A moment hierarchy for spins 1/2 and 1 on a rectified hexagonal prism

Sites 1, 4, 7, 11, 13, 16 have spin s = 1; sites 2, 3, 5, 6, 8, 9, 10, 12, 14, 15, 17, 18 have spin s = 1/2. H = Σ J Sᵢ·Sⱼ over 36 bonds:
J = 3 on the path 10–11–…–14, 1–2, 1–3, 1–9, 1–10, 2–11, 3–4, 4–5, 4–8, 4–9, 5–7, 6–7, 6–16, 7–8, 7–18, 11–14, 13–15, 13–17, 15–16, 16–17, 16–18
J = 1 on 2–3, 2–14, 3–5, 5–6, 6–15, 8–9, 8–18, 9–10, 10–12, 12–17, 14–15, 17–18
It has 2,985,984 states and 24 site symmetries. Enclose its ground-state energy E₀.

Bounds are rounded outwards (lower ones down, upper ones up). Gaps and percentages come from the printed bounds.

Luttinger–Tisza. As a matrix, J + diag(μ) ⪰ 0 for μ = 7.35 on {1,4,7,11,13,16} and 7.8 on {2,3,5,6,8,9,10,12,14,15,17,18}. Then H + ½Σ μSᵢ² is a sum of squares, and E₀ ≥ −½Σ μ s(s+1) = −½(6×7.35×2 + 12×7.8×0.75) ≥ −79.200. With s² instead, unentangled states have ⟨H⟩ ≥ −33.750.

Or split H into solvable pieces and their symmetry images, and add up the minima. S(A) sums the spins on the sites A:
  2 S₁·S(2,3,9,10) ≥ −2×1×(2 + 1) = −6 [6 images]
  0.5 S(1,2,3)² ≥ 0 [12 images]
Pairs in several pieces get their full J: 2 + 1 = 3 on 1–2 (and pairs equivalent by symmetry). Subtract the squares' s(s+1) terms, 6×2 + 12×0.75 = 21. So E₀ ≥ −6×6 − 21 = −57. Luttinger–Tisza's optimum would make 2 S₁·S(2,3,9,10) ≈ −9.8, below its minimum.

From above, couple spins of sizes a and b to c (a ⊗ b → c), step by step. In a coupled state Sᵢ acts as gᵢS(A) (projection theorem), with g = 1 at first. Joining A to B adds the energy K times the product S(A)·S(B), where K = Σ J gᵢgⱼ over the bonds between them:
  Align S(1,11) to 2: g = 1/2.
  Align S(2,10) to 1: g = 1/2.
  Align S(3,9) to 1: g = 1/2.
  Align S(5,6,8,18) to 2: g = 1/4, inner bonds 2×1×0.25 = 0.5.
  Align S(12,14) to 1: g = 1/2.
  Align S(13,16) to 2: g = 1/2.
  Align S(15,17) to 1: g = 1/2.
  S(1,11) with S(2,10), 2 ⊗ 1 → 1: product (2 − 6 − 2)/2 = −3, K = 4×3×(1/2)×(1/2) = 3, energy −9; g scales by (6 − 3)/2 = 3/2 and −1/2.
  S(13,16) with S(15,17), 2 ⊗ 1 → 1: product (2 − 6 − 2)/2 = −3, K = 4×3×(1/2)×(1/2) = 3, energy −9; g scales by (6 − 3)/2 = 3/2 and −1/2.
  S(1,2,10,11) with S(13,15,16,17), 1 ⊗ 1 → 2: product (6 − 2 − 2)/2 = 1, K = 0, energy 0; g scales by 1/2 and 1/2.
  S(1,2,10,11,13,15,16,17) with S(12,14), 2 ⊗ 1 → 1: product (2 − 6 − 2)/2 = −3, K = 4×1×(−1/8)×(1/2) + 4×3×(3/8)×(1/2) = 2, energy −6; g scales by (6 − 3)/2 = 3/2 and −1/2.
  S(1,2,10…17) with S₄, 1 ⊗ 1 → 2: product (6 − 2 − 2)/2 = 1, K = 0, energy 0; g scales by 1/2 and 1/2.
  S(5,6,8,18) with S₇, 2 ⊗ 1 → 1: product (2 − 6 − 2)/2 = −3, K = 4×3×(1/4) = 3, energy −9; g scales by (6 − 3)/2 = 3/2 and −1/2.
  S(3,9) with S(5,6,7,8,18), 1 ⊗ 1 → 2: product (6 − 2 − 2)/2 = 1, K = 2×1×(3/8)×(1/2) = 0.375, energy 0.375; g scales by 1/2 and 1/2.
  S(1,2,4,10…17) with S(3,5…9,18), 2 ⊗ 2 → 0: product (0 − 6 − 6)/2 = −6, K = 2×3×(1/4)×(9/32) + 2×1×(−3/32)×(1/4) + 2×3×(1/4)×(1/2) + 2×3×(3/16)×(1/2) + 2×1×(−3/32)×(3/16) + 2×3×(3/16)×(9/32) = 63/32, energy −11.8125.
So E₀ ≤ 0.5 − 3×9 − 6 + 0.375 − 11.8125 = −43.9375, with S = 0.

Matrix-product states of spin 0 keeping 10, 30 and 100 multiplets (0.9 s) certify E₀ ≤ −48.326, −48.348 and −48.348. From below, minimize ⟨H⟩ over moments that obey ⟨O†O⟩ ≥ 0 for O in a growing span of operators, and two commutator conditions that any ground state meets. Quadratics are Sᵢ·Sⱼ, Sᵢ×Sⱼ and the symmetric traceless tensors SᵢᵃSⱼᵇ (also with i = j). Gaps are relative to the best trial energy, −48.348:
  the identity and the 18 spins, which is Luttinger–Tisza with the best μ (13 moments, <0.1 s): E₀ ≥ −79.182, gap 64%
  + quadratics on the 36 bonds (119 moments, 0.1 s): E₀ ≥ −49.822, gap 3.0%
  + quadratics on 96 pairs within distance 2 (434 moments, 0.7 s): E₀ ≥ −49.147, gap 1.7%
  + quadratics on all 153 pairs (507 moments, 1 s): E₀ ≥ −48.905, gap 1.2%
  + ⟨[H, Sᵢ·Sⱼ×Sₖ]⟩ = 0 (507 moments, 0.9 s): E₀ ≥ −48.899, gap 1.1%
  + ⟨[O†, [H, O]]⟩ ≥ 0 (507 moments, 4 s): E₀ ≥ −48.698, gap 0.72%
  + Sᵢ(Sⱼ·Sₖ) and Sᵢ·Sⱼ×Sₖ on connected sites (2181 moments, 13 s): E₀ ≥ −48.454, gap 0.22%
So −2.6919 ≤ E₀/18 ≤ −2.6860. Entanglement gains at least −33.75 + 48.348 = 14.598, and the enclosure's width, 0.106, is 0.73% of that.

The quadratics gain 30.277 in reaching −48.905. That bound falls to −49.406 (2% of the gain lost) without Sᵢ·Sⱼ, falls to −49.740 (3% of the gain lost) without Sᵢ×Sⱼ and falls to −48.946 (under 1% of the gain lost) without the tensors.

Uncertified mean ⟨Sᵢ·Sⱼ⟩ in the last relaxation (trial state in brackets), for 123 of the 153 pairs:
  distance 1: −0.704 (−0.702) on 24 pairs like 1–2, 0.183 (0.181) on 12 pairs like 2–3
  distance 2: 0.737 (0.729) on 6 pairs like 1–4, −0.278 (−0.271) on 24 pairs like 1–5, 0.108 (0.103) on 12 pairs like 2–5, 0.184 (0.182) on 12 pairs like 2–9, 0.250 (0.250) on 6 pairs like 2–10
  distance 3: −0.193 (−0.180) on 24 pairs like 1–6
  distance 4: 0.362 (0.335) on 3 pairs like 1–16
The pieces' gap of 18% arises as the trial state's unrounded correlations give 2 S₁·S(2,3,9,10) ≈ −5.61 against −6 and 0.5 S(1,2,3)² ≈ 0.53 against 0.

With ⟨H⟩ at most the trial energy, quadratics and commutators certify that in any ground state ⟨Sᵢ·Sⱼ⟩, averaged over the 12 pairs like 2–3, is in [0.154, 0.199], out of [−0.75, 0.25]. Likewise S(S+1) ≤ 0.8, so the total spin is 0.